Quantum free energy of a quartic oscillator at T = 1/3

With ħ and Boltzmann's constant 1, H = p²/2 + V on the whole line, and V = (1/4)x⁴ + (1/2)x². Bound F = −T ln Z, where Z = tr e^(−H/T).

Bounds are rounded outwards (lower ones down, upper ones up), and the gaps between them come from the printed numbers, unless stated otherwise.

Take a Gaussian state centred at 0 with variances 3/8 in x and 5/7 in p. By Wick, ⟨x⁴⟩ = 27/64 and ⟨x²⟩ = 3/8, so ⟨H⟩ = 5/14 + 27/256 + 3/16 = 1165/1792. The variances' product is (n + ½)² = 15/56, and that Bose occupation n gives the entropy S = (n + 1)ln(n + 1) − n ln n ≈ 0.0886. Any state has ⟨H⟩ − TS ≥ F (Gibbs–Bogoliubov), so F ≤ 0.6206.

Oscillator states |n⟩ of frequency 3/2 have ⟨H⟩ = (1/6)n² + (5/4)n + 5/8, whose lowest values are 0.625, 2.042, 3.792, 5.875, 8.292. By Peierls's inequality their Boltzmann factors sum to at most Z, so all those with n ≤ 39 together give F ≤ 0.6203.

From below, V = (3/4)x² − 1/16 + P with P = (1/4)(x² − 1/2)² ≥ 0. Dropping P lowers every level, and leaves a harmonic well with floor −1/16 and ω² = 3/2. The floor plus T ln(2 sinh(ω/2T)), about −0.0625 + 0.6038, gives F ≥ 0.5413.

Golden–Thompson, tr e^(A+B) ≤ tr e^A e^B, puts F above its classical value: Z ≤ √(T/2π) ∫e^(−V/T). The first factor is 0.23033, and interval arithmetic puts the integral at most 1.2623, so F ≥ 0.4117. Keeping ω²x²/2 with the kinetic energy, for ω = 4/3, Mehler's kernel gives Z ≤ √(ω/(2π sinh(ω/T))) ∫exp((κx² − V)/T) with κ = ω²/2 − Tω tanh(ω/2T) ≈ 0.4604. The first factor is 0.088182, and with κ unrounded the integral is at most 1.86212, so F ≥ 0.6022.

Jensen's inequality for paths about their centroid (Feynman–Hibbs) smears V with variance 1/(12T) = 1/4 into (1/4)x⁴ + (7/8)x² + 11/64. The same formula then bounds Z from below, with an integral of at least 0.6145, so F ≤ 0.6518. Binding paths to their centroid with frequency ω = 3/2 (Feynman–Kleinert) cuts the variance to v = (T/ω²)(u coth u − 1) ≈ 0.19267, where u = ω/2T, and adds T ln(sinh u/u) − ω²v/2 ≈ 0.02816. The potential is then about 0.25x⁴ + 0.7890x² + 0.1523. Unrounded, it gives an integral of at least 0.67896, so F ≤ 0.6185.

Another split, picked for its gap in a larger basis, is V = (3/2)x² − 1 + P with P = (1/4)(x² − 2)². Now keep P, and let Π project on the harmonic well's lowest states. The levels of ΠHΠ bound F from above. Replacing P by the smaller PΠ(ΠPΠ)⁻¹ΠP (Bazley–Fox) bounds it from below, and changes only finitely many harmonic levels, so the rest sum exactly. Gaps are relative to the estimated mean energy above V's minimum, Δ ≈ 0.642.
states | F ≥ | F ≤ | gap/Δ | time
2 | 0.614 | 0.635 | 3.3% | <0.01 s
4 | 0.6157 | 0.6177 | 0.31% | <0.01 s
6 | 0.616005 | 0.616046 | 0.0064% | <0.01 s
8 | 0.616005 | 0.616022 | 0.0026% | <0.01 s
12 | 0.6160072 | 0.6160074 | 3.1×10⁻⁵% | <0.01 s
With 8 states the first levels lie in [0.6209, 0.6210], [2.0259, 2.0261], [3.698, 3.700], [5.556, 5.562], [7.56, 7.60]. With the first split, 12 states would leave an unrounded gap of 0.00035% of Δ.

These are the bounds on F over a range of temperatures, with each simple method's parameters chosen anew.
T | harmonic: F ≥ | classical: F ≥ | Mehler: F ≥ | 12 states | Gaussian: F ≤ | Peierls: F ≤ | Hibbs: F ≤ | Kleinert: F ≤
4/3 | −0.103 | 0.014 | 0.088 | [0.098, 0.099] | 0.125 | 0.115 | 0.101 | 0.100
2/3 | 0.434 | 0.408 | 0.525 | [0.538, 0.539] | 0.547 | 0.545 | 0.546 | 0.540
1/3 | 0.541 | 0.411 | 0.602 | [0.616, 0.617] | 0.621 | 0.621 | 0.652 | 0.619
1/6 | 0.551 | 0.312 | 0.600 | [0.620, 0.621] | 0.625 | 0.625 | 0.816 | 0.624
1/12 | 0.551 | 0.211 | 0.590 | [0.620, 0.621] | 0.625 | 0.625 | 1.516 | 0.625